¹²⁶Sn in the d5/2–g7/2–s1/2–d3/2–h11/2 shell model with a contact force

¹²⁶Sn is modelled as 26 neutrons outside an inert ¹⁰⁰Sn core, in the finite basis of the orbits 1d5/2, 0g7/2, 2s1/2, 1d3/2 and 0h11/2 at ε = 0, 0.2, 2.4, 2.6 and 3 MeV. They interact only through the contact force −C b³ δ(r₁ − r₂), for oscillator orbitals of length b, with C = 60 MeV. Bound the ground-state energy E, the lowest of 61,760 levels.

Bounds are rounded outwards (lower ones down, upper ones up). Gaps come from the printed numbers, and each set of other percentages is rounded to sum to 100%, counting any unlisted rest.

Some diagonal elements of the interaction V, in MeV:
s1/2–s1/2, J = 0: −1.92
s1/2–d3/2, J = 1, 2: 0, −0.36
s1/2–h11/2, J = 5, 6: −0.28, 0
d3/2–d3/2, J = 0, 2: −1.40, −0.28
d3/2–h11/2, J = 4…7: 0, −0.12, 0, −0.38
h11/2–h11/2, J = 0, 2, 4, 6, 8, 10: −2.84, −0.70, −0.37, −0.23, −0.15, −0.09
Between J = 0 pairs in d5/2, g7/2, s1/2, d3/2, h11/2, V ≈ [−2.10, −1.09, −0.78, −1.71, −1.26; −1.09, −2.30, −0.55, −0.89, −2.43; −0.78, −0.55, −1.92, −0.64, −0.64; −1.71, −0.89, −0.64, −1.40, −1.03; −1.26, −2.43, −0.64, −1.03, −2.84].

Average over all determinants of (d5/2)⁶ (g7/2)⁸ (s1/2)² (d3/2)⁴ (h11/2)⁶. Pair counts times means of the unrounded V are 15·(−0.41959) for d5/2–d5/2, 48·(−0.15707) for d5/2–g7/2, 12·(−0.22499) for d5/2–s1/2, 24·(−0.34966) for d5/2–d3/2, 36·(−0.14855) for d5/2–h11/2, 28·(−0.32813) for g7/2–g7/2, 16·(−0.13796) for g7/2–s1/2, 32·(−0.15707) for g7/2–d3/2, 48·(−0.24796) for g7/2–h11/2, 1·(−1.91992) for s1/2–s1/2, 8·(−0.22499) for s1/2–d3/2, 12·(−0.12975) for s1/2–h11/2, 6·(−0.46621) for d3/2–d3/2, 24·(−0.14855) for d3/2–h11/2 and 15·(−0.25821) for h11/2–h11/2. With Σε = 34.8, this centroid gives E ≤ −39.30.

H is the sum over 325 pairs of V + (ε₁ + ε₂)/25, whose lowest eigenvalues are at least −6.738 (J = 0⁺), −2.257 (J = 2⁺), −2.040 (J = 0⁺) and −1.251 (J = 4⁺). So E ≥ 325·(−6.738) ≥ −2189.85.

Minimizing ⟨H⟩ over two-body density matrices that obey necessary conditions gives a lower bound. Coupled to good angular momentum, the matrix has 160 entries. D, Q and G require ⟨O†O⟩ ≥ 0 for O = aa, a†a† and a†a, and T1 and T2 require ⟨O†O + OO†⟩ ≥ 0 for a†a†a† and a†a†a, in blocks labelled by the rank and parity of O. Where a row's optimum clearly violates a block not yet imposed, one is named.
conditions | blocks, largest size | E ≥ | gap | violated eigenvalue | time
D | 17, 9 | −2189.750 | 21683% | G(1⁺): −22 | 50 ms
DQ | 34, 9 | −128.843 | 807% | G(1⁺): −0.83 | 0.1 s
DG | 37, 14 | −49.968 | 8.1% | Q(0⁺): −0.64 | 0.2 s
DQG | 54, 14 | −49.290 | 1.2% | T2(7/2⁻): −0.015 | 0.2 s
+T1 | 81, 37 | −49.290 | 1.2% | T2(7/2⁻): −0.015 | 1 s
+T2 | 112, 118 | −49.183 | 0.11% | – | 18 s
From above, Hartree–Fock (0.4 s) gives −40.556, seniority 0 (29 states, 50 ms) gives −49.167 and diagonalization in the better parity sector (31,124 states, 9 s) gives −49.172. So −49.183 ≤ E ≤ −49.172 MeV, with the lower bound from the +T2 row, whose own certificate isn't printed. Gaps to that upper bound are shares of 9.872 MeV, the trial state's gain below the centroid.

In the trial state, the DQG certificate's squares make up its gap of 0.118 MeV (Q 81%, G 19%). Of its 20 G blocks, these matter most. Listed, from unrounded values, are the lowest eigenvalue at the DQ optimum, the MeV lost if the block is dropped, its squares' value in the trial state, and the main transitions in its leading square.
block | eigenvalue | loss | value | transitions
(1⁺) | −0.83 | 5.9 | <0.001 | 41% h11/2→h11/2, 27% d5/2→d5/2, 7% d3/2→d5/2
(3⁺) | −0.83 | 0.26 | 0.001 | 44% h11/2→h11/2, 19% d5/2→d5/2, 12% s1/2→d5/2
(7⁺) | −0.83 | 0.062 | <0.001 | 72% h11/2→h11/2, 28% g7/2→g7/2
(5⁺) | −0.83 | 0.048 | <0.001 | 61% h11/2→h11/2, 34% d5/2→d5/2
(2⁻) | −0.74 | 0.020 | 0.003 | 83% h11/2→g7/2, 17% g7/2→h11/2
(3⁻) | −0.74 | 0.011 | 0.003 | 66% h11/2→d5/2, 19% h11/2→g7/2, 11% d5/2→h11/2
(4⁻) | −0.83 | 0.0057 | 0.005 | 50% h11/2→g7/2, 22% h11/2→d3/2, 12% d3/2→h11/2

The orbits' occupations (uncertified), and the number of pairs in the fullest J = 0 state, with I the total spin:
optimum | d5/2 | g7/2 | s1/2 | d3/2 | h11/2 | pairs | ⟨I²⟩
DQ | 5.07 | 6.68 | 1.59 | 3.17 | 9.50 | 15.62 | −487.4
DQG | 5.67 | 7.44 | 1.63 | 3.29 | 7.96 | 2.96 | 0.0
+T1 | 5.67 | 7.44 | 1.63 | 3.29 | 7.96 | 2.96 | 0.0
+T2 | 5.66 | 7.44 | 1.62 | 3.26 | 8.03 | 2.97 | 0.03
Hartree–Fock | 6.00 | 8.00 | 2.00 | 4.00 | 6.00 | 1.00 | 27.0
seniority 0 | 5.66 | 7.43 | 1.61 | 3.25 | 8.05 | 2.98 | 0
diagonalization | 5.66 | 7.43 | 1.61 | 3.25 | 8.04 | 2.98 | 0

With ⟨H⟩ ≤ −49.17 added, the last rung proves that the lowest state has, on average, 5.60 to 5.73 nucleons in d5/2, 7.35 to 7.51 in g7/2, 1.52 to 1.70 in s1/2, 3.14 to 3.36 in d3/2 and 7.87 to 8.19 in h11/2. So d3/2 holds at least 0.64 fewer than the 4 of simple filling.